²⁰Ne in the d5/2–s1/2–d3/2 shell model with pairing and quadrupole forces, spin 0

²⁰Ne is modelled as two protons and two neutrons outside an inert ¹⁶O core, in the finite basis of the orbits 0d5/2, 1s1/2 and 0d3/2 at ε = 0, 0.9 and 5.1 MeV. They interact only through isovector pairing of time-reversed states, with G = 0.8 MeV (so that a J = 0 pair in one orbit gains (j + ½)G), and the force −0.4 MeV·(r₁r₂/b²)² P₂(cos θ₁₂) between distinct nucleons, for oscillator orbitals of length b. Bound E, the lowest of the 46 levels with spin I = 0.

Bounds are rounded outwards (lower ones down, upper ones up). Gaps come from the printed numbers.

Diagonal elements of the interaction V, in MeV:
d5/2–d5/2, J = 0…5: −3.52, −0.74, −0.11, 0.46, 0.56, −0.40
d5/2–s1/2, J = 2, 3: 0.16, −0.80 (T = 0) and −0.16, 0.80 (T = 1)
d5/2–d3/2, J = 1…4: −0.87, 0.30, 0.43, −0.40 (T = 0) and −0.70, −0.08, 0.80, −0.16 (T = 1)
s1/2–s1/2, J = 0, 1: −0.80, 0
s1/2–d3/2, J = 1, 2: −0.80, −0.16 (T = 0) and 0.80, 0.16 (T = 1)
d3/2–d3/2, J = 0…3: −2.58, −0.20, 0.59, −0.20
Between J = 0 pairs in d5/2, s1/2, d3/2, V ≈ [−3.52, −2.77, −2.30; −2.77, −0.80, −2.26; −2.30, −2.26, −2.58].

Average over all determinants of protons (d5/2)², neutrons (d5/2)². Pair counts times means of the unrounded V, isospin 0 then 1, are (7/3)·(−0.160) + (11/3)·0.064 for d5/2–d5/2. With Σε = 0, this centroid, taken without regard to spin, is −0.14.

H is the sum over 6 pairs of V + (ε₁ + ε₂)/3, whose lowest eigenvalues, with their (J, T), are at least −6.446 (0, 1), −1.817 (1, 0), −1.496 (3, 0) and −1.178 (2, 1). So E ≥ 6·(−6.446) ≥ −38.68. By Yang's bound one pair state holds at most 4·22/(2·24) = 11/6 pairs, so filling the multiplets gives E ≥ (11/2)·(−6.446) + (1/2)·(−1.817) ≥ −36.37.

Minimizing ⟨H⟩ over two-body density matrices that obey necessary conditions gives a lower bound. Coupled to good angular momentum, the matrix has 63 entries, with ⟨I²⟩ = 0. D, Q and G require ⟨O†O⟩ ≥ 0 for O = aa, a†a† and a†a, and T1 and T2 require ⟨O†O + OO†⟩ ≥ 0 for a†a†a† and a†a†a, in blocks labelled by the rank and isospin of O. Where a row's optimum clearly violates a block not yet imposed, one is named.
conditions | blocks, largest size | E ≥ | gap | violated eigenvalue | time
D | 10, 5 | −28.31 | 95% | G(1, 0): −0.53 | 20 ms
DQ | 20, 5 | −28.31 | 95% | G(1, 0): −0.53 | 40 ms
DG | 22, 8 | −17.34 | 19% | T2(3/2, 1/2): −0.047 | 80 ms
DQG | 32, 8 | −17.34 | 19% | T2(3/2, 1/2): −0.047 | 90 ms
+T1 | 45, 22 | −17.34 | 19% | T2(3/2, 1/2): −0.047 | 0.2 s
+T2 | 60, 66 | −15.08 | 3.2% | – | 1 s
From above, diagonalization (640 states, 20 ms) gives −14.62. So −15.08 ≤ E ≤ −14.62 MeV, with the lower bound from the +T2 row, whose own certificate isn't printed. Gaps to that upper bound are shares of 14.48 MeV, the trial state's gain below the centroid.

In the trial state, the DQG certificate's squares make up its gap of 2.72 MeV (D 52%, G 48%). Of its 12 G blocks, these matter most. Listed, from unrounded values, are the lowest eigenvalue at the DQ optimum, the MeV lost if the block is dropped, its squares' value in the trial state, and the main transitions in its leading square (where that is well determined).
block | eigenvalue | loss | value | transitions
(1, 0) | −0.53 | 0.49 | 0.29 | –
(2, 0) | −0.28 | 0.26 | 0.36 | 81% d3/2→s1/2, 15% s1/2→d3/2
(3, 0) | −0.28 | 0.17 | 0.45 | 50% d5/2→s1/2, 38% s1/2→d5/2, 10% d3/2→d5/2
(5, 0) | −0.13 | 0.12 | 0.20 | 100% d5/2→d5/2
(0, 1) | 0.05 | 0.018 | <0.001 | 49% d5/2→d5/2, 34% d3/2→d3/2, 17% s1/2→s1/2

The orbits' occupations (uncertified), and the number of pairs in the fullest J = 0 isotriplet:
optimum | d5/2 | s1/2 | d3/2 | pairs
DQ | 2.39 | 1.06 | 0.55 | 4.41
DQG | 2.54 | 1.10 | 0.36 | 2.21
+T1 | 2.54 | 1.10 | 0.36 | 2.21
+T2 | 2.74 | 1.00 | 0.26 | 1.94
diagonalization | 2.70 | 1.05 | 0.25 | 1.93

With ⟨H⟩ ≤ −14.62 added, the last rung proves that the lowest state has, on average, 2.13 to 3.26 nucleons in d5/2, 0.54 to 1.56 in s1/2 and 0.07 to 0.56 in d3/2. So d5/2 holds at least 0.74 fewer than the 4 of simple filling.